A bulk donor with Rashba coupling, in a Zeeman field

In effective atomic units, H = ½p² + 0.2(σ_xp_y − σ_yp_x) − σ_z − 1/r, with Pauli matrices σ. Enclose E, the lowest level with J_z = L_z + σ_z/2 = 3/2 and odd parity in z, in the 3D continuum.

Bounds are rounded outwards (lower ones down, upper ones up). Gaps and percentages come from the printed numbers.

Without the attraction, H₀ has the lowest band ½p² − √((0.2p_y)² + (0.2p_x)² + 1²). At its minimum the spin lies along the field, and the energy is E₀ = −1.

Absorbing the coupling into a matrix gauge field costs at most (0.04 + 0.04)/2, so the diamagnetic inequality in z > 0 gives E ≥ −0.125 − 0.04 − 1 = −1.165. Giving 0.48p² to the attraction puts its lowest level in this sector, n = 3, at −(1/18)/0.96. Then the band of H₀ − 0.48p² starts at −1. Together, E ≥ −1.05788. From above, the trial function r² e^(−λr) with nℓ, m, spin = 3d, 1, ↑ has ⟨H⟩ = 0.5λ² − (1/3)λ − 1, and λ = 0.33 gives E ≤ −1.05555.

To prove E ≥ ε, show that H − ε has no negative eigenvalue. For a share t of the kinetic energy, write H − ε = [t(p² + λ²)/2 − 1/r] + W. The bracket is diagonal in the Sturmians, which are Coulomb functions with the common exponent λ and ⟨1/r⟩ = 1. Its entries are tλn − 1, with n = radial nodes + ℓ + 1, so only the first few are negative. If W ≥ 0, then W ≥ WP(PWP)⁻¹PW for any projector P (Aronszajn), and with P on a few Sturmians that leaves a finite matrix.

Now P takes all Sturmians with n ≤ N. The upper bound is Rayleigh–Ritz's in the same shells, with its own λ, and both are checked in interval arithmetic.
N | functions | λ | t | lower | upper | gap/binding | seconds, given λ
3 | 1 | 0.35 | 0.952 | −1.0584 | −1.0554 | 0.053 | 0.01
4 | 3 | 0.35 | 0.93 | −1.05712 | −1.056744 | 0.0066 | 0.009
5 | 6 | 0.35 | 0.928 | −1.056886 | −1.056819 | 0.0012 | 0.01
7 | 15 | 0.5 | 0.45 | −1.0568354 | −1.05683093 | 7.9e-5 | 0.009
9 | 28 | 0.5 | 0.45 | −1.056831651 | −1.056831546 | 1.8e-6 | 0.01
12 | 55 | 0.5 | 0.45 | −1.0568315686 | −1.0568315668 | 3.2e-8 | 0.01
The binding energy obeys 0.0568315668 ≤ E₀ − E ≤ 0.0568315686, and relative gaps use its lower end. The earlier lower bounds fall short of the best upper one by 190% (diamagnetic inequality) and 1.8% (shared kinetic energy).

Perturbation theory from −1/18 adds −1 at first order, and −0.08 (ℓ = 3) at second order. Its total, −1.1356, is below the best lower bound by 139% of the binding energy.

Keeping only the lowest angular momenta, at N = 7 and the same λ, with t searched afresh:
max ℓ | its weight in ψ at N = 12 (uncertified) | lower | upper
2 | 0.99923 | −1.079 | −1.0555
3 | 6.4e-4 | −1.056866 | −1.0568242
4 | 1.2e-4 | −1.056843 | −1.0568307
5 | 7.6e-8 | −1.0568354 | −1.05683093

The best Ritz function's moments (uncertified), with the first trial's in brackets, are ⟨1/r⟩ ≈ 0.114 (0.110), ⟨r⟩ ≈ 10.3 (10.6), ⟨σ_xp_y − σ_yp_x⟩ ≈ −0.0131 (0) and ⟨σ_z⟩ ≈ 0.999 (1.00).

Other levels, bounded the same way:
sector | level | lower | upper | level − E ≥ | ≤
J_z = 1/2, even in z | 1 | −1.509149 | −1.509148 | −0.452318 | −0.452316
J_z = −1/2, even in z | 1 | −1.129838 | −1.129836 | −0.073007 | −0.073004
J_z = 3/2, even in z | 1 | −1.128828 | −1.128827 | −0.071997 | −0.071995

Varying the Zeeman field:
Zeeman field | E₀ | binding at least | at most
0 | −0.02 | 0.079999 | 0.080001
0.5 | −0.5 | 0.058114 | 0.058115
1 | −1 | 0.056831 | 0.056832
2 | −2 | 0.056192 | 0.056193
4 | −4 | 0.055873 | 0.055874